A quantum dot of 23 unit cubes in four layers

Layer 1:
· · · · · · ·
· · · · · · ·
· A B · · · ·
· · · · · · ·

Layer 2:
· · · · · · ·
· · · C · · ·
D E F G · · ·
H · · · · · ·

Layer 3:
· · · · · · ·
· · · · I · ·
· J K L · · ·
· · · · M · ·

Layer 4:
· · N O P · ·
· · · Q R · ·
· · · S T U V
· · · · W · ·

Layers are stacked along z, with x to the right and y up the page. Bound the lowest eigenvalue λ of the continuum −∇² in the union of A to W, with ψ = 0 on its surface. Which shared faces matter most to the lower bound?

Bounds are rounded outwards (lower ones down, upper ones up). Gaps and losses come from the printed bounds.

Enlarging the dot lowers λ, so the enclosing 7×4×4 box gives λ ≥ π²(1/49 + 1/16 + 1/16) ≥ 1.435. The ball of the same volume 23, with a radius just under 1.7642, lies lower too (Faber–Krahn), so λ ≥ π²/1.7642² ≥ 3.171. Along a wall-to-wall chord of length ℓ, the kinetic energy is at least π²/ℓ² per unit probability. Summed over the axis-parallel chords through a point, 1/ℓ² is 1/16 + 1/9 + 1/9 = 41/144 in S; 1/16 + 1/9 + 1/4 = 61/144 in G; 1/16 + 1/4 + 1/4 = 9/16 in R; 1/16 + 1/16 + 1 = 9/8 in T; 1/16 + 1/9 + 1 = 169/144 in E, F and P; 1/9 + 1/9 + 1 = 11/9 in J, K, L and O; and no less in A, B, C, D, H, I, M, N, Q, U, V and W. So λ ≥ 41π²/144 ≥ 2.810.

A plane section, which costs at least its own lowest level (certified separately), can replace two of the chords. Each cube then pays for its section and for the chord normal to it.

normal | sections and their lower bounds | a cheapest cube | λ ≥
x | IMPRTW 7.99; CGLOQS 8.91; AEJ, BFK 10.96; DH 12.33; N, U, V 19.73 | T: 7.99 + π²/16 | 8.60
y | ABDEFGJKLSTUV 2.55; IQR 9.58; NOP 10.96; MW 12.33; C, H 19.73 | T: 2.55 + π²/16 | 3.16
z | NOPQRSTUVW 3.29; CDEFGH 9.15; JKL 10.96; AB 12.33; I, M 19.73 | S: 3.29 + π²/9 | 4.38

The inscribed 2×1×3 box ABEFJK gives λ ≤ 49π²/36 ≤ 13.44. A better trial state mixes the normalized ground states of four boxes, each extended by zero: u₁ on ABEFJK (2×1×3, level 13.44), u₂ on EFGJKL (3×1×2, level 13.44), u₃ on DEFG (4×1×1, level 20.36) and u₄ on CG (1×2×1, level 22.21). Where they overlap, (∫uᵢuⱼ, ∫∇uᵢ·∇uⱼ) is (0.656, 7.92) for u₁u₂; (0.607, 7.05) for u₁u₃; (0.534, 6.93) for u₂u₃; (0.129, 0.779) for u₂u₄; (0.144, 1.87) for u₃u₄. These are rounded to the safe side, and ψ = 10u₁ + 10u₂ + u₃ + u₄ has ∫ψ² ≥ 358.888 and ∫|∇ψ|² ≤ 4613.49, so λ ≤ 12.86.

Hersch's method gives each shared face its own number p, and adds p∫ψ² over that face to the energy on one side and −p∫ψ² on the other, which changes nothing in total. Each cube then separates into intervals with these Robin coefficients at their ends (∞ at walls), and λ is at least the lowest cube's level. The table gives each interval's two coefficients and its ground state, with rounded constants and coordinates measured within the cube, and adds up the exact levels, each rounded down.

cube | x ends: ground state | y | z | level ≥
A | (∞, −0.5): sin(1.17x) | (∞, ∞): sin(πy) | (∞, −1): z | 1.35 + 9.86 = 11.21
B | (0.5, ∞): sin(1.84(1−x)) | (∞, ∞): sin(πy) | (∞, −1.6): sinh(1.43z) | 3.37 + 9.86 − 2.04 = 11.19
C | (∞, ∞): sin(πx) | (−2.9, ∞): sinh(2.88(1−y)) | (∞, ∞): sin(πz) | 9.86 − 8.31 + 9.86 = 11.41
D | (∞, −2.2): sinh(2.14x) | (2.9, ∞): sin(2.44(1−y)) | (∞, ∞): sin(πz) | −4.58 + 5.96 + 9.86 = 11.24
E | (2.2, −0.8): sinh(0.497x + 0.23) | (∞, ∞): sin(πy) | (1, 0.7): cos(1.21z − 0.69) | −0.25 + 9.86 + 1.47 = 11.08
F | (0.8, 0.1): cos(0.863x − 0.75) | (∞, ∞): sin(πy) | (1.6, −0.3): sin(0.752z + 0.44) | 0.74 + 9.86 + 0.56 = 11.16
G | (−0.1, ∞): sin(1.50(1−x)) | (∞, 2.9): sin(2.44y) | (∞, 0.2): sin(1.69z) | 2.26 + 5.96 + 2.85 = 11.07
H | (∞, ∞): sin(πx) | (∞, −2.9): sinh(2.88y) | (∞, ∞): sin(πz) | 9.86 − 8.31 + 9.86 = 11.41
I | (∞, ∞): sin(πx) | (∞, ∞): sin(πy) | (∞, −2.9): sinh(2.88z) | 9.86 + 9.86 − 8.31 = 11.41
J | (∞, −0.8): sin(0.759x) | (∞, ∞): sin(πy) | (−0.7, ∞): sin(0.921(1−z)) | 0.57 + 9.86 + 0.84 = 11.27
K | (0.8, −1.3): cosh(1.35x + 0.68) | (∞, ∞): sin(πy) | (0.3, ∞): sin(1.74(1−z)) | −1.82 + 9.86 + 3.03 = 11.07
L | (1.3, ∞): sin(2.12(1−x)) | (∞, ∞): sin(πy) | (−0.2, −1.7): cosh(1.82z − 0.11) | 4.49 + 9.86 − 3.30 = 11.05
M | (∞, ∞): sin(πx) | (∞, ∞): sin(πy) | (∞, −2.9): sinh(2.88z) | 9.86 + 9.86 − 8.31 = 11.41
N | (∞, −2.9): sinh(2.88x) | (∞, ∞): sin(πy) | (∞, ∞): sin(πz) | −8.31 + 9.86 + 9.86 = 11.41
O | (2.9, −0.3): sin(0.948x + 0.32) | (−0.9, ∞): sin(0.542(1−y)) | (∞, ∞): sin(πz) | 0.89 + 0.29 + 9.86 = 11.04
P | (0.3, ∞): sin(1.74(1−x)) | (−1.5, ∞): sinh(1.29(1−y)) | (∞, ∞): sin(πz) | 3.03 − 1.66 + 9.86 = 11.23
Q | (∞, −0.6): sin(1.05x) | (−0.4, 0.9): sin(0.346(1−y) + 0.37) | (∞, ∞): sin(πz) | 1.10 + 0.11 + 9.86 = 11.07
R | (0.6, ∞): sin(1.88(1−x)) | (0.5, 1.5): cos(1.25y − 0.38) | (2.9, ∞): sin(2.44(1−z)) | 3.53 + 1.57 + 5.96 = 11.06
S | (∞, 0.3): sin(1.74x) | (∞, 0.4): sin(1.79y) | (1.7, ∞): sin(2.22(1−z)) | 3.03 + 3.20 + 4.94 = 11.17
T | (−0.3, 2.9): sin(0.948(1−x) + 0.32) | (2.2, −0.5): sin(0.616y + 0.27) | (∞, ∞): sin(πz) | 0.89 + 0.37 + 9.86 = 11.12
U | (−2.9, 2.9): exp(−2.9x) | (∞, ∞): sin(πy) | (∞, ∞): sin(πz) | −8.41 + 9.86 + 9.86 = 11.31
V | (−2.9, ∞): sinh(2.88(1−x)) | (∞, ∞): sin(πy) | (∞, ∞): sin(πz) | −8.31 + 9.86 + 9.86 = 11.41
W | (∞, ∞): sin(πx) | (∞, −2.2): sinh(2.14y) | (2.9, ∞): sin(2.44(1−z)) | 9.86 − 4.58 + 5.96 = 11.24

Hence λ ≥ 11.04, set by O, which beats the planes' 8.60. Subdividing tightens this. Each row below uses the optimal p on its grid for the lower bound, and Rayleigh–Ritz with piecewise triquadratic functions for the upper one. Graded parts grow as 1:3:5 from both ends.

parts per side | numbers p | functions | lower | upper | gap/upper | time
1 | 27 | 55 | 11.13 | 12.44 | 11% | 9 ms
2 equal | 384 | 879 | 11.45 | 12.27 | 6.7% | 40 ms
4 equal | 3744 | 9247 | 11.79 | 12.16 | 3.0% | 0.6 s
4 graded | 3744 | 9247 | 11.89 | 12.14 | 2.1% | 0.6 s
6 graded | 13392 | 33935 | 11.99 | 12.12 | 1.1% | 5.4 s

The undivided cubes give 11.13 with optimal p. Here one face at a time is held at p = 0, a plain Neumann cut, and the others are re-optimized.

face | size of its best p | λ ≥ | loss
I–R | 2.95 | 9.69 | 1.44
L–S | 1.68 | 10.53 | 0.60
P–R | 1.58 | 10.75 | 0.38
Q–R | 0.59 | 10.85 | 0.28
T–U | 2.93 | 10.88 | 0.25
C–G | 2.95 | 10.88 | 0.25
T–W | 2.23 | 10.94 | 0.19
K–L | 1.33 | 10.99 | 0.14
R–T | 0.51 | 11.00 | 0.13
O–Q | 0.82 | 11.06 | 0.07
Q–S | 0.37 | 11.06 | 0.07
N–O | 2.95 | 11.08 | 0.05
S–T | 0.31 | 11.08 | 0.05
M–W | 2.95 | 11.09 | 0.04

No other face costs more than the last row.